Conditions for an energy difference from 2-RDM bounds: the valence electrons of hydrogen selenide with its Se–H2 and Se–H3 bonds stretched to 2.25 Å

Hydrogen selenide (H₂Se, SMILES [SeH2]), with its Se–H2 and Se–H3 bonds stretched from 1.44 to 2.25 Å. We keep 8 electrons in 6 delocalized RHF/def2-SVP orbitals, named by their main parts, and freeze the other 28. Filled in the mean field: 1 = s(Se), 2 = σ(Se–H2) − σ(Se–H3), 3 = s(Se) − σ(Se–H2) − σ(Se–H3), 4 = p(Se). Empty: 5 = σ*(Se–H2) + σ*(Se–H3), 6 = σ*(Se–H2) − σ*(Se–H3).

H = Σ h_pq E_pq + ½ Σ (pq|rs)(E_pq E_rs − δ_qr E_ps), where E_pq = a_p†a_q + b_p†b_q, and a and b annihilate up and down electrons. Our bounds are for this finite model, defined by these rounded integrals, with h_pq = h_qp, (pq|rs) = (qp|rs) = (rs|pq) and all others zero. All energies are in millihartree.
h11 = −3300, h22 = −2472, h33 = −2499, h44 = −2733, h55 = −2324, h66 = −2323, h13 = −69, h15 = −217, h26 = −363, h35 = 338
(11|11) = 467, (11|22) = 329, (11|33) = 342, (11|44) = 425, (11|55) = 336, (11|66) = 339, (22|22) = 329, (22|33) = 308, (22|44) = 296, (22|55) = 322, (22|66) = 329, (33|33) = 323, (33|44) = 308, (33|55) = 325, (33|66) = 313, (44|44) = 428, (44|55) = 301, (44|66) = 303, (55|55) = 351, (55|66) = 332, (66|66) = 345
(12|12) = 56, (13|13) = 64, (14|14) = 91, (15|15) = 48, (16|16) = 47, (23|23) = 67, (24|24) = 12, (25|25) = 61, (26|26) = 94, (34|34) = 16, (35|35) = 86, (36|36) = 58, (45|45) = 15, (46|46) = 13, (56|56) = 91
(11|13) = 32, (11|15) = 39, (11|26) = 95, (11|35) = −90, (22|13) = −22, (22|15) = 23, (22|26) = 4, (22|35) = 8, (33|13) = 1, (33|15) = 11, (33|26) = 6, (33|35) = −19, (44|13) = 31, (44|15) = 35, (44|26) = 82, (44|35) = −76, (55|13) = −22, (55|15) = 27, (55|26) = −15, (55|35) = 3, (66|13) = −5, (66|15) = 12, (66|26) = 3, (66|35) = 10
(12|16) = 42, (12|23) = −32, (12|25) = −19, (12|36) = 31, (12|56) = 36, (13|15) = −37, (13|26) = 36, (13|35) = −35, (14|34) = 15, (14|45) = 14, (15|26) = 16, (15|35) = −14, (16|23) = 3, (16|25) = 9, (16|36) = 7, (16|56) = −3, (23|25) = 50, (23|36) = −47, (23|56) = −73, (24|46) = 12, (25|36) = −57, (25|56) = −63, (26|35) = −77, (34|45) = −10, (36|56) = 60

Let Δ be the energy of the lowest triplet with 8 electrons less that of the lowest singlet with 8, which is a spin gap within these orbitals. The difference of two lower bounds only estimates Δ. A rigorous window takes each lower bound against the other state's upper bound, so its width is the sum of the two gaps. Which conditions narrow it? The variational 2-RDM (two-electron reduced density matrix) lower bound, or bootstrap, is a semidefinite program. Its unknowns are the one- and two-body moments (expectation values), and it minimizes ⟨H⟩ under conditions that the true state meets. The moments that it finds, the minimizer, need not be those of any state. They can be taken real, and averaged over spin rotations and the changes of orbitals' signs that leave H unchanged. For an open shell, averaging over rotations makes the program smaller but the bound weaker. We start with the sum rules ⟨N⟩ = 8, ⟨E_pq N⟩ = 8⟨E_pq⟩ and ⟨S²⟩ = 0 for the singlet, or ⟨N⟩ = 8, ⟨E_pq N⟩ = 8⟨E_pq⟩ and ⟨S²⟩ = 2 for the triplet, and with ⟨O†O⟩ ≥ 0 for every O that removes two electrons (the P condition), adds two (Q) or moves one (G). At each step we try further conditions, going on to larger ones, up to a limit, if none gains much. We shortlist them by their results, and from that list keep for both states the cheapest that narrows the window at least three quarters as much as the best. Where a cost differs between the states we give the larger.

For orbital 1, say, α1 = a1†a1, β1 = b1†b1, α1′ = 1 − α1, n1 = E11, m1 = 2 − n1, q1 = n1 − 1, S1 is its spin, and z1, s1 and d1 project on zero, single and double occupation. Numbers are computed in floating point unless they are called proved. Proved bounds are rounded outwards. Unproved energies and gains can be off by 1 in their last digit, as we round them so that they add up. Working uses the printed numbers, an expectation value given without working uses the unrounded moments, and a 0 may be a small number rounded.

The upper bounds come from trial states. Their main configurations are given as the number of electrons in each orbital, with their weights rounded down.
With 8 electrons, the lowest singlet eigenvector is at −13137.006, with 222200 81.5%, 211211 8.0%, 202202 3.4%, 220220 3.1%, 202220 1.1%, 220202 1.0%.
With 8 electrons, the lowest triplet eigenvector is at −13059.415, with 222110 71.7%, 212111 10.9%, 221102 5.9%, 211121 3.6%, 202112 1.9%, 221120 1.9%.
They put Δ at 77.591.

Step 1. P, Q and G leave gaps of 2.749 and 44.511. So the difference of the two lower bounds has an error of −41.762, and the window on Δ has width 47.260.

We look at the singlet. We show a few of the moments, rounded, in units of 10⁻⁴. We mostly pick ones that differ a lot from the trial state's, or that a test below depends on.
moment | meaning | trial state | minimizer
m2n6 | holes in orbital 2 times electrons in orbital 6 | 2579 | 3128
m3n5 | holes in orbital 3 times electrons in orbital 5 | 2469 | 2947
n5n6 | electrons in orbital 5 times electrons in orbital 6 | 1176 | 1483
S5·S6 | spin correlation of orbital 5 and orbital 6 | −607 | −526
E53² | a pair from orbital 3 to orbital 5 | −3579 | −4123
E62² | a pair from orbital 2 to orbital 6 | −3736 | −4354
E23E65 | electrons from orbital 3 to orbital 2 and from orbital 5 to orbital 6 | 1205 | 798
Against the trial state, the minimizer changes the terms of H that move no electrons by +1.96. Among the others, it saves most on moving a pair from orbital 2 to orbital 6 (−5.81), then a pair from orbital 3 to orbital 5 (−4.68).
With K = n5 + n6 electrons excited, ⟨K(K − 1)⟩/⟨K⟩ would be 1 for double excitations alone. It is 1.18 in the trial state and 1.38 in the minimizer, whose excitations come in larger bunches.

To find the numbered tests, we scan thousands of simple inequalities at the minimizer, and pick a few that it breaks, favouring short ones with a large estimated gain.

Erdahl's T2 condition is ⟨O†O + OO†⟩ ≥ 0 for any sum O of products of a creator followed by two annihilators. The three-body terms cancel.
(1) This tests the amplitude for moving a pair from orbital 5 to orbital 6 with the T2 operators u = b6†a3a5, v = b5†a3a6 and w = b5†a2a5, writing (u,v) for ⟨u†v + vu†⟩.
(u,u) = ⟨α3α5β6′ + α3′α5′β6⟩ = ⟨α5 − α3′α5 + α3′β6 − α5β6⟩ = 977 − 730 + 363 − 546 = 64
(v,v) = ⟨α3β5′α6 + α3′β5α6′⟩ = ⟨α6 + α3′β5 − α3′α6 − β5α6⟩ = 1006 + 744 − 397 − 546 = 807
(w,w) = ⟨α2α5β5′ + α2′α5′β5⟩ = ⟨α5 − α2′α5 + α2′β5 − α5β5⟩ = 977 − 395 + 374 − 618 = 338
(u,v) = ⟨−a6†b6†b5a5⟩ = −382
(u,w) = ⟨−a2†b6†b5a3⟩ = −188
(v,w) = ⟨a3†a6†a5a2⟩ = 547
For O = 4u + 3v − 2w, (O,O) = 16(64) + 9(807) + 4(338) + 24(−382) − 16(−188) − 12(547) = −3085, which is impossible. The trial state gives 672. Mixing in 3085/3757 ≈ 82% of the trial state would repair it, so alone it can close at most that much of the gap.

We look at the triplet. The unit is now 10⁻³.
moment | meaning | trial state | minimizer
d6 | orbital 6 doubly occupied | 117 | 71
q5 | excess electrons in orbital 5 | 15 | −502
s4 | p(Se) singly occupied | 1000 | 515
m2n6 | holes in orbital 2 times electrons in orbital 6 | 294 | 418
E62E53 | electrons from orbital 2 to orbital 6 and from orbital 3 to orbital 5 | 173 | 283
Against the trial state, the minimizer changes the terms of H that move no electrons by −70.82. Among the others, it saves most on moving two electrons from orbitals 2 and 3 to orbitals 5 and 6 (−26.73), then a pair from orbital 3 to orbital 5 (−26.35).

(2) X = α6 + β6 − α2′ − α3′ takes integer values, so X(X − 1) ≥ 0.
⟨½X(X − 1)⟩ = ⟨α2′ + α3′ + α2′α3′ − α2′α6 − α2′β6 − α3′α6 − α3′β6 + α6β6⟩ = 126 + 112 + 17 − 98 − 111 − 68 − 90 + 71 = −41, which is impossible. The trial state gives 42. So alone it can close at most 41/83 ≈ 49% of the gap.

(3) X = n6 − m2, the electrons in orbitals 2 and 6 less 2, takes integer values, so X² ≥ X.
⟨X⟩ = ⟨n6 − m2⟩ = 500 − 252 = 248
⟨X²⟩ = ⟨m2 + n6 + 2 z2 + 2 d6 − 2 m2n6⟩ = 252 + 500 + 2(56) + 2(71) − 2(418) = 170
⟨½X(X − 1)⟩ = ½(170) − ½(248) = −39, which is impossible. The trial state gives 80. So alone it can close at most 39/119 ≈ 33% of the gap.

T2′ extends T2 by letting each of its two squares add its own single annihilators, on any of the same orbitals, to O. Braces limit O to some orbitals. Three sets in braces give the orbitals for each of O's three factors. We can ask that a few orbitals have a positive reduced density matrix, with only the electron numbers and spins that the other orbitals can complete. Its higher moments are new unknowns, shared with any other condition on those orbitals.
A condition's cost is its number of Lagrange multipliers: one for an equation or inequality, and r(r + 1)/2 for each spin block with r rows, which makes 2034 for P, Q and G. Its gain is the rise in the bound when we add it and solve again.
To search for good orbitals for a type of condition, we estimate the gains of many choices for one state, solve with up to three of the most promising, and list the best for that state. Other candidates may just take the orbitals of a numbered test. In all we solve with 20 conditions, and list 11.
condition | cost | singlet's gain | triplet's gain | error | width
(1) alone | 1 | 0.581 | 0.000 | −42.343 | 46.679
(2) alone | 1 | 0.000 | 1.273 | −40.489 | 45.987
(3) alone | 1 | 0.000 | 0.773 | −40.989 | 46.487
(1) with any coefficients | 6 | 0.660 | 0.000 | −42.422 | 46.600
density matrix of {2,6} | 15 | 0.000 | 0.839 | −40.923 | 46.421
T2 on {5,6} | 39 | 0.000 | 1.264 | −40.498 | 45.996
(2) for every choice of orbitals | 60 | 0.000 | 2.331 | −39.431 | 44.929
density matrix of {2,3,6} | 91 | 0.958 | 4.164 | −38.556 | 42.138
density matrix of {4,5,6} | 91 | 0.036 | 23.742 | −18.056 | 23.482
T2 on {5,6}†{5,6}{4,5,6} | 157 | 0.000 | 4.718 | −37.044 | 42.542
T2′ on {5,6}†{5,6}{4,5,6} | 274 | 0.000 | 4.748 | −37.014 | 42.512
We keep the density matrix of {4,5,6}, and the gaps become 2.713 and 20.769.

Step 2. The triplet has the larger gap.
moment | meaning | trial state | minimizer
q5 | excess electrons in orbital 5 | 15 | −360
s5 | orbital 5 singly occupied | 866 | 447
m2m3 | holes in orbital 2 times holes in orbital 3 | 70 | 287
q5n6 | excess electrons in orbital 5 times electrons in orbital 6 | −48 | −292
E53² | a pair from orbital 3 to orbital 5 | 0 | −280

T1 is like T2, but for products of three annihilators. The negative eigenvalues of the whole T1 matrix, over spin orbitals, add up to −313 in those units, with most weight on products of the orbitals 256 (29%), 356 (22%), 266 (11%) and 355 (10%). Those of T2 add up to −1206, led by 3†26 (10%), 2†35 (10%), 3†25 (8%) and 2†36 (8%).

(4) This tests the amplitude for moving two electrons from orbitals 3 and 5 to orbitals 2 and 6 with the T1 operators u = a2b5a6, v = b2a5a6 and w = a3a5b5.
(u,u) = ⟨α2β5α6 + α2′β5′α6′⟩ = ⟨α2′ − α2′β5 − α2′α6 + β5α6⟩ = 140 − 104 − 106 + 99 = 29
(v,v) = ⟨β2α5α6 + β2′α5′α6′⟩ = ⟨β2′ − β2′α5 − β2′α6 + α5α6⟩ = 140 − 104 − 110 + 87 = 13
(w,w) = ⟨α3α5β5 + α3′α5′β5′⟩ = ⟨α3′ − α3′α5 − α3′β5 + α5β5⟩ = 120 − 95 − 98 + 97 = 24
(u,v) = ⟨−a2†b5†b2a5⟩ = 36
(u,w) = ⟨−a2†a6†a5a3⟩ = −27
(v,w) = ⟨−a6†b2†b5a3⟩ = 3
For O = u − v + w, (O,O) = 29 + 13 + 24 − 2(36) + 2(−27) − 2(3) = −66, which is impossible. The trial state gives 80. So alone it can close at most 66/146 ≈ 45% of the gap.

(5) An orbital that is empty or doubly occupied acts as a spin ½ (Anderson's pseudospin), which adding a pair flips. W = ¼[(n2 − 1)(n3 − 1) + (E23² + E32²)] is a product of the pseudospins of orbitals 2 and 3. It is ¼ or −¾ if neither is singly occupied, and otherwise 0. So W ≤ ¼(1 − s2).
⟨¼(1 − s2) − W⟩ = ⟨¼ m3 + ½ z2 − ¼ m2m3 − ½ E32²⟩ = ¼(239) + ½(56) − ¼(287) − ½(65) = −16.5, which is impossible. The trial state gives 24.

We solve with 12 conditions, and list 8.
condition | cost | singlet's gain | triplet's gain | error | width
(4) alone | 1 | 0.000 | 0.768 | −17.288 | 22.714
density matrix of {2,3} | 15 | 0.000 | 0.436 | −17.620 | 23.046
(5) for every choice of orbitals | 30 | 0.000 | 0.173 | −17.883 | 23.309
T2′ on {3}†{2,6}{2,6} | 56 | 0.000 | 0.334 | −17.722 | 23.148
density matrix of {2,3,5} | 91 | 0.931 | 1.962 | −17.025 | 20.589
T1 on {2,3,5,6} | 220 | 0.925 | 8.075 | −10.906 | 14.482
density matrices of {1,2,3}, {2,3,5} and {2,3,6} | 273 | 1.082 | 2.937 | −16.201 | 19.463
T2 on {2,3}†{5,6}{2,3,5,6} | 355 | 0.900 | 2.621 | −16.335 | 19.961
We keep T1 on {2,3,5,6}, and the gaps become 1.788 and 12.694.

Step 3. The triplet has the larger gap.
moment | meaning | trial state | minimizer
q5 | excess electrons in orbital 5 | 15 | −346
s4 | p(Se) singly occupied | 1000 | 770
s5 | orbital 5 singly occupied | 866 | 461
E53² | a pair from orbital 3 to orbital 5 | 0 | −217
E25E65 | electrons from orbital 5 to orbital 2 and from orbital 5 to orbital 6 | 40 | 122

Doublet or quartet limits O to that spin.
We solve with 19 conditions, and list 9.
condition | cost | singlet's gain | triplet's gain | error | width
T2 on {1,2} | 39 | 0.000 | 0.000 | −10.906 | 14.482
density matrix of {1,3,5} | 91 | 0.302 | 0.320 | −10.888 | 13.860
quartet T1 | 210 | 0.000 | 0.000 | −10.906 | 14.482
density matrices of {1,2,3}, {1,3,5}, {1,5,6} and {2,3,6} | 364 | 0.564 | 0.738 | −10.732 | 13.180
density matrix of {2,3,5,6} | 507 | 0.632 | 5.969 | −5.569 | 7.881
T2′ on {1,2,3,6}†{5}{1,3,5,6} | 819 | 0.058 | 0.057 | −10.907 | 14.367
T1 on {1,2,3,5,6} | 875 | 0.427 | 1.288 | −10.045 | 12.767
density matrices of {1,3,5,6} and {2,3,5,6} | 1014 | 1.233 | 6.402 | −5.737 | 6.847
T2′ on {1,3,5}†{1,3,6}{2,5,6} | 2191 | 0.244 | 0.240 | −10.910 | 13.998
We keep the density matrix of {2,3,5,6}, and the gaps become 1.156 and 6.725.

Step 4. The triplet has the larger gap. The unit is now 10⁻⁴.
moment | meaning | trial state | minimizer
n6 | electrons in orbital 6 | 3793 | 6779
q5 | excess electrons in orbital 5 | 146 | −2939
s5 | orbital 5 singly occupied | 8658 | 5182
E53 | an electron from orbital 3 to orbital 5 | −1899 | −1569
E53² | a pair from orbital 3 to orbital 5 | −2 | −1609

We solve with 13 conditions, and list 9.
condition | cost | singlet's gain | triplet's gain | error | width
quartet T1 | 210 | 0.000 | 0.000 | −5.569 | 7.881
density matrix of {1,4,5,6} | 507 | 0.097 | 0.741 | −4.925 | 7.043
density matrices of {1,2,5,6} and {1,4,5,6} | 1014 | 0.472 | 0.992 | −5.049 | 6.417
T2′ on {1,2,3,5,6}†{4}{1,2,3,5,6} | 2278 | 0.043 | 0.353 | −5.259 | 7.485
all of T1 | 2695 | 0.544 | 1.022 | −5.091 | 6.315
T2′ on {1,2,5,6} | 2928 | 0.163 | 0.213 | −5.519 | 7.505
T2 on {1,2,3}†{1,2,3,5}{1,2,3,4,5,6} | 5559 | 0.240 | 0.132 | −5.677 | 7.509
T2 on {1,2,3,6}†{1,2,3,4,5,6}{1,2,3,4,5,6} | 12270 | 0.509 | 0.365 | −5.713 | 7.007
T2′ on {2,3,4,5,6}†{1,2,4}{1,2,3,4,5,6} | 12708 | 0.315 | 0.810 | −5.074 | 6.756
We keep the density matrices of {1,2,5,6} and {1,4,5,6}, and the gaps become 0.684 and 5.733.

In one more step we find no promising test that differs much from the earlier ones. We solve with 5 conditions, but the one that we would keep narrows the window by only 6%. We stop without it.

For comparison, P, Q and G would leave 0.884 and 34.182 with all of T1 at a cost of 2695, or 0.053 and 30.441 with all of T2′ at a cost of 30201.

For the member of the multiplet with Sz = S, which S₊ annihilates, instead of the average over rotations, P, Q and G alone would cost 5772 and leave an energy gap of 0.610 for the triplet.

For the conditions that we kept, the Lagrange multipliers write H as a constant plus terms with nonnegative expectation values (a sum-of-squares certificate, too long to print). Rounding them and the trial states, checking in exact arithmetic and rounding the result outwards proves −13137.691 ≤ E(singlet) ≤ −13137.006 and −13065.149 ≤ E(triplet) ≤ −13059.414.
So 71.857 ≤ Δ ≤ 78.277.